3 particles with the Riesz repulsion 1/r⁶ in a periodic 2D cell

3 identical classical particles lie in a periodic cell of area 3, which is a rhombus with cos γ = 1/4. They and their images interact by v(r) = 1/r⁶. Enclose e₀, the least value of the energy per particle e.

Bounds, including those on the frustration, are rounded outwards (lower ones down, upper ones up). Gaps come from the printed bounds.

The edges are 1.76, 1.76, and the wave exp(2πik·x) with indices (n₁ n₂) has k² = q/5.809, where q = 2n₁² + 2n₂² − n₁n₂. Take Ewald's split v = s + w with s = ∫ exp(−τr²) τ² dτ/Γ(3) over τ > π, and let a hat denote the Fourier transform. Then e = b + ½ Σ s(r) + ½ Σ m ŵ(k). The first sum is over a particle's partners and images, averaged over particles, and the second over k ≠ 0, with m = |Σ exp(2πik·x)|²/9. The constant is b = [ŵ(0) − w(0)]/2 = 1.29193. Both sums are nonnegative, so e₀ ≥ 1.29.

A Bravais lattice fits if its reciprocal basis has integer indices with determinant ±3. The best found are:
basis | q | first three r (partners) | ½ Σ s | ½ Σ m ŵ | e, at most
(1 −1) (1 2) | 5, 8 | 0.928 (2), 1.173 (4), 1.76 (4) | 0.9217 | 0.2564 | 2.4701
(1 1) (1 −2) | 3, 12 | 0.719 (2), 1.437 (6), 1.76 (4) | 5.66 | 0.76 | 7.72
(1 0) (1 3) | 2, 17 | 0.587 (2), 1.173 (2), 1.711 (2) | 22.2 | 1.6 | 25.1
None of 303 numerical descents beats the first.

Following Delsarte and Yudin, move a function g(x) = Σ g_k cos(2πk·x)/3 from the first sum to the second. Both stay nonnegative if g lies below s summed over images and g_k ≥ −ŵ(k), and the bound rises by [g₀ − g(0)]/2. Linear programs find g, and Taylor bounds on boxes prove the inequality. Gaps are relative to the 1.18 between b and the upper bound. Unused waves have g_k = 0, so their ½ Σ m ŵ is dropped, which is listed for the best trial on the same scale. The relaxed (dual) optimum can give an unused wave an impossible m ≤ −0.002, and the first with k² < 5.5 is named.
q up to | waves | lower bound | gap | dropped | violated | seconds
3 | 6 | 2.193 | 23% | 22% | m(2 2) = −0.057 | 0.1
5 | 8 | 2.359 | 9.4% | 5.0% | m(2 2) = −0.063 | 0.09
12 | 22 | 2.4600 | 0.86% | under 0.1% | – | 0.1
18 | 30 | 2.4602 | 0.84% | under 0.1% | – | 0.1
27 | 42 | 2.4603 | 0.83% | under 0.1% | – | 0.05
So 2.4603 ≤ e₀ ≤ 2.4701.

Some waves of the best certificate, with m averaged over those related by symmetry (uncertified; 0 means zero within the solvers' tolerance):
indices | number | q | k | ŵ | ŵ + g_k | m, relaxed | m, trial
(1 0) | 4 | 2 | 0.587 | 1.52 | 1.94 | 0 | 0
(1 1) | 2 | 3 | 0.719 | 0.752 | 0 | 0.039 | 0
(1 −1) | 2 | 5 | 0.928 | 0.197 | 0 | 0.88 | 1
(2 0) | 4 | 8 | 1.173 | 0.0294 | 0 | 0.095 | 0
(2 1) | 4 | 8 | 1.173 | 0.0294 | 0 | 0.94 | 1
(2 −1) | 4 | 12 | 1.437 | 0.00256 | 0 | 0.11 | 0
(2 2) | 2 | 12 | 1.437 | 0.00256 | 0.491 | 0 | 0
(3 1) | 4 | 17 | 1.711 | 0.000132 | 0 | 0.063 | 0
(3 0) | 4 | 18 | 1.760 | 7.33×10⁻⁵ | 0 | 0.71 | 1
Over all waves, and from unrounded values, the trial's ½ Σ (ŵ + g_k) m is under 1% of the gap, and its pairs' s − g is the rest.

The infinite triangular crystal has e = 2.0706. This cell provably frustrates it, by between 0.389 and 0.400 per particle.